The three lowest ³S levels of He, with all forces screened at κ = 0.03

Two electrons move in continuous space around a fixed nucleus of charge 2. In atomic units,
H = p₁²/2 + p₂²/2 − 2exp(−0.03r₁)/r₁ − 2exp(−0.03r₂)/r₂ + exp(−0.03r₁₂)/r₁₂.
The ³S sector has L = 0, even parity and antisymmetry in the positions of 1 and 2. Its continuum starts at E∞, the screened 1s energy of He⁺. Enclose its lowest levels E₁ ≤ E₂ ≤ E₃, relative to the binding energies Bₖ = E∞ − Eₖ, taking the bound on E₄ from a homotopy.

Bounds and the final ranges are rounded outwards (lower ends down, upper ends up), but Ritz values along the path to the nearest. Gaps, shortfalls and margins come from the printed numbers, unless stated otherwise.

The start. Dropping exp(−0.03r₁₂)/r₁₂ leaves H(0), two electrons in −2exp(−0.03r)/r. Counting nodes in interval arithmetic gives −1.94066838540 ≤ E∞ ≤ −1.94066838533. Every other orbital lies above −0.45, and twice that exceeds E∞, so below E∞ one electron stays in 1s. Screening raises a level by between 0 and 0.06:
orbital | Coulomb | screened ≥ | Coulomb + 0.06
2s | −0.5000000 | −0.4426120 | −0.4400000
3s | −0.2222222 | −0.1678853 | −0.1622222
4s | −0.1250000 | −0.0746062 | −0.0650000
5s | −0.0800000 | −0.0342114 | −0.0200000
6s | −0.0555556 | −0.0148243 | 0.0044444
7s | −0.0408163 | −0.0054079 | 0.0191837
8s | −0.0312500 | −0.0012555 | 0.0287500
Adding E∞, the lowest ³S levels of H(0) are at least −2.38329 (1s2s), −2.10856 (1s3s), −2.01528 (1s4s), −1.97488 (1s5s), −1.95550 (1s6s), −1.94608 (1s7s) and −1.94193 (1s8s).

The homotopy. H(t) = H(0) + t exp(−0.03r₁₂)/r₁₂ increases with t, so a lower bound on a level holds for all later t. Each step picks a t at which level j is still under the known bound ρ on level j + 1, and bounds level j by Temple's inequality, Eⱼ ≥ ⟨H⟩ − σ²/(ρ − ⟨H⟩), for a function of 93 terms with variance σ². It starts from H(0)'s level 7, and rounds each bound down:
t | known | ⟨H(t)⟩ | σ² | new
0.42 | E₇ ≥ −1.94193 | −1.942192 | 5.90e-8 | E₆ ≥ −1.94242
0.765 | E₆ ≥ −1.94242 | −1.942786 | 1.68e-7 | E₅ ≥ −1.94325
1 | E₅ ≥ −1.94325 | −1.944635 | 3.52e-7 | E₄ ≥ −1.94489
So the index falls from 7 to 4, and that level's Ritz value at t = 1 is −1.94464.

The lowest Ritz values along the path, in the homotopy's space of 93 terms:
t | E₁ | E₂ | E₃ | E₄ | E₅
0 | −2.38328 | −2.10855 | −2.01527 | −1.97488 | −1.95549
0.25 | −2.29965 | −2.07097 | −1.99608 | −1.96458 | −1.95004
0.5 | −2.22221 | −2.03752 | −1.97956 | −1.95608 | −1.94586
0.75 | −2.15137 | −2.00837 | −1.96578 | −1.94943 | −1.94292
1 | −2.08772 | −1.98377 | −1.95486 | −1.94464 | −1.94122

Temple and Lehmann. Take the bound on E₄ as ρ = −1.94489. No level lies between E₃ and ρ, so (H − E₃)(H + 1.94489) ≥ 0. Any ψ with ⟨H⟩ < −1.94489 and variance σ² then gives E₃ ≥ ⟨H⟩ − σ²/(−1.94489 − ⟨H⟩). Temple's bound uses the third Rayleigh–Ritz function, and Lehmann's the function that maximizes the right-hand side, among
ψ = P(Ω) exp(−2r₁ − 0.33r₂) + P(Ω − 2) exp(−3r₁ − 3r₂) − (1 ↔ 2),
where each P(n) is any polynomial of degree n in r₁, r₂, r₁₂ (absent for n < 0). The table gives the Ritz upper bound, that function's variance, the two lower bounds, and the gap from Lehmann to Ritz.
Ω | terms | Ritz | σ² | Temple | Lehmann | gap/B₃ | seconds
1 | 4 | 0.176 | 2.07 | – | – | – | 0.05
2 | 10 | −1.805 | 0.511 | – | – | – | 0.08
3 | 21 | −1.952 | 0.00196 | −2.23 | −1.975 | 1.6 | 0.3
4 | 38 | −1.9543 | 0.00108 | −2.07 | −1.9568 | 0.18 | 0.5
5 | 63 | −1.95479 | 1.34e-4 | −1.969 | −1.95506 | 0.019 | 1
6 | 97 | −1.954850 | 3.55e-5 | −1.9585 | −1.954897 | 0.0033 | 3
7 | 142 | −1.9548579 | 3.09e-6 | −1.95517 | −1.9548642 | 4.4e-4 | 5
8 | 199 | −1.95485865 | 6.10e-7 | −1.954920 | −1.95485952 | 6.1e-5 | 10
Up to Ω = 2 the Ritz value exceeds −1.94489, so no lower bound is given. At Ω = 3, by the unrounded values, Lehmann gives up about 2.4e-4 in ⟨H⟩ to cut σ² from 0.00196 to 1.58e-4. Interval arithmetic certifies −1.95485952 ≤ E₃ ≤ −1.95485865, and the upper bound gives the scale B₃ ≈ 0.01419.

A certificate of 10 terms:
ψ = (1 − 1.9r₂ − 0.19r₁₂ + 0.4r₂² + 0.014r₁r₂ − 0.014r₁r₁₂ + 0.027r₁₂² − 0.001r₁₂³ − 0.0016r₂⁴) exp(−2r₁ − 0.33r₂) + (0.69r₂r₁₂) exp(−3r₁ − 3r₂) − (1 ↔ 2)
has ⟨H⟩ ≈ −1.95395 and σ² ≈ 7.36e-5. Subtracting 7.36e-5/0.00906 gives E₃ ≥ −1.9621, which is 0.51 B₃ short of the upper bound. Refitting without each term in turn, with unrounded coefficients, multiplies the shortfall by 3.7, 3.9, 2.7, 4.1, 1.1, 1.1, 2.4, 1.9, 4.8, 1.3.

Where the slack in E₃ is. By quadrature, each range of the larger distance holds these shares of the Ritz function's probability and variance:
max(r₁, r₂) | probability at Ω = 6 | σ² at Ω = 3 | σ² at Ω = 6
below 0.2 | < 0.1% | 3.8% | 23.6%
0.2 to 2 | 0.4% | 77.5% | 64.9%
2 to 20 | 32.4% | 16.6% | 9.8%
20 to 60 | 67.2% | 2.1% | 1.7%
above 60 | < 0.1% | < 0.1% | < 0.1%

Level 2. The lower bound on E₃, rounded down, now serves as ρ = −1.9549, with
ψ = P(Ω) exp(−2r₁ − 0.43r₂) + P(Ω − 2) exp(−3r₁ − 3r₂) − (1 ↔ 2).
Ω | terms | Ritz | σ² | Temple | Lehmann | gap/B₂ | seconds
1 | 4 | −1.852 | 0.487 | – | – | – | 0.04
2 | 10 | −1.9828 | 6.01e-4 | −2.005 | −1.9905 | 0.18 | 0.08
3 | 21 | −1.9836 | 2.92e-4 | −1.994 | −1.9850 | 0.032 | 0.3
4 | 38 | −1.983765 | 1.66e-5 | −1.98435 | −1.98396 | 0.0045 | 0.5
5 | 63 | −1.983767 | 3.45e-6 | −1.98389 | −1.983805 | 8.8e-4 | 1
6 | 97 | −1.9837673 | 7.26e-7 | −1.983793 | −1.9837752 | 1.8e-4 | 3
7 | 142 | −1.98376739 | 1.11e-7 | −1.9837713 | −1.98376830 | 2.1e-5 | 5
8 | 199 | −1.98376739 | 1.272e-8 | −1.98376784 | −1.98376750 | 2.6e-6 | 10
Up to Ω = 1 the Ritz value exceeds −1.9549, so no lower bound is given. At Ω = 2, by the unrounded values, Lehmann gives up about 9.7e-5 in ⟨H⟩ to cut σ² from 6.01e-4 to 2.14e-4. So −1.98376750 ≤ E₂ ≤ −1.98376739, and the upper bound gives the scale B₂ ≈ 0.04310.

A certificate of 9 terms:
ψ = (1 − 1.5r₂ − 0.13r₁₂ + 0.25r₂² + 0.025r₁r₂ − 0.025r₁r₁₂ + 0.014r₁₂² + 0.0011r₂³r₁₂ − 0.00058r₂²r₁₂²) exp(−2r₁ − 0.43r₂) − (1 ↔ 2)
has ⟨H⟩ ≈ −1.98380 and σ² ≈ 1.32e-4. Subtracting 1.32e-4/0.0289 gives E₂ ≥ −1.9884, which is 0.11 B₂ short of the upper bound. Refitted without each term in turn, the shortfall grows by factors of 4.6, 5.2, 2.9, 3.7, 1.3, 1.3, 1.9, 1.6, 1.6.

What mattered for E₂. With the space at Ω = 6 restricted in one way at a time, the unrounded bounds lie this far from the unrounded Ritz value at Ω = 8, in units of B₂:
restriction | terms | Ritz above | Lehmann below
full space | 97 | 4.8e-7 | 1.8e-4
without exp(−3r₁ − 3r₂) | 84 | 4.9e-6 | 0.0017
no r₁₂ in P | 34 | 0.0043 | 0.054
even powers of r₁₂ in P | 58 | 3.6e-4 | 0.035
P linear in r₁₂ | 59 | 3.7e-5 | 0.0091
P quadratic in r₁₂ | 76 | 1.4e-6 | 6.3e-4

Level 1. The lower bound on E₂, rounded down, now serves as ρ = −1.984, with
ψ = P(Ω) exp(−2r₁ − 0.85r₂) + P(Ω − 2) exp(−3r₁ − 3r₂) − (1 ↔ 2).
Ω | terms | Ritz | σ² | Temple | Lehmann | gap/B₁ | seconds
0 | 1 | −1.83 | 1.08 | – | – | – | 0.03
1 | 4 | −2.076 | 0.0285 | −2.39 | −2.147 | 0.48 | 0.05
2 | 10 | −2.0868 | 0.00286 | −2.115 | −2.0897 | 0.020 | 0.1
3 | 21 | −2.08766 | 4.13e-4 | −2.0917 | −2.08786 | 0.0014 | 0.3
4 | 38 | −2.087722 | 1.38e-5 | −2.08786 | −2.087739 | 1.2e-4 | 0.5
6 | 97 | −2.08772445 | 1.21e-7 | −2.0877257 | −2.08772495 | 3.4e-6 | 3
8 | 199 | −2.0877244603 | 1.55e-9 | −2.087724476 | −2.0877244673 | 4.8e-8 | 10
Up to Ω = 0 the Ritz value exceeds −1.984, so no lower bound is given. At Ω = 2, by the unrounded values, Lehmann gives up about 0.0012 in ⟨H⟩ to cut σ² from 0.00286 to 4.04e-4. So −2.0877244673 ≤ E₁ ≤ −2.0877244603, and the upper bound gives the scale B₁ ≈ 0.1471.

A certificate of 8 terms:
ψ = (1 + 1.16r₁ + 0.3r₁₂ + 0.85r₂² − 0.667r₁r₂ + 0.236r₁r₁₂ + 0.0398r₁r₂r₁₂ + 0.00743r₂⁴) exp(−2r₁ − 0.85r₂) − (1 ↔ 2)
has ⟨H⟩ ≈ −2.08761 and σ² ≈ 1.28e-4. Subtracting 1.28e-4/0.10361 gives E₁ ≥ −2.0889, which is 0.0080 B₁ short of the upper bound. Refitted without each term in turn, the shortfall grows by factors of 9.2, 7.7, 13, 32, 11, 2.9, 2.3, 1.9.

Uncertified moments of three trial functions for E₁, where a cusp is the mean logarithmic slope of ψ at contact:
function | Ritz, Ω = 2 | Lehmann, Ω = 2 | Ritz, Ω = 8
⟨r₁⟩ = ⟨r₂⟩ | 2.472 | 2.361 | 2.561
⟨r₁₂⟩ | 4.293 | 4.080 | 4.467
⟨1/r₁₂⟩ | 0.2734 | 0.2874 | 0.2672
cusp in r₁ (Kato's value: −2) | −1.993 | −1.998 | −2.000

What the starting level buys:
start at t = 0 | steps in t | E₄ ≥ | margin over E₃'s upper bound, in B₃
E₄ ≥ −1.97488 | none | −1.97488 | too low
E₅ ≥ −1.9555 | 0.495 | −1.95681 | too low
E₆ ≥ −1.94608 | 0.455, 0.835 | −1.94825 | 0.47
E₇ ≥ −1.94193 | 0.42, 0.765, 1 | −1.94489 | 0.70

What follows. One unit of energy is about 27.211 eV, and the approximate values come from the lower ends. The last 2 columns show how far each lower bound falls short of the best upper one, divided by that level's scale.
k | Bₖ | ≈ Bₖ in eV | H(0) | Lehmann
1 | 0.1470560749 to 0.1470560820 | 4.00 | 2.0 | 4.8e-8
2 | 0.04309900 to 0.04309912 | 1.17 | 2.9 | 2.6e-6
3 | 0.01419026 to 0.01419114 | 0.386 | 4.3 | 6.1e-5
The fourth ³S level is bound by at most 0.0043.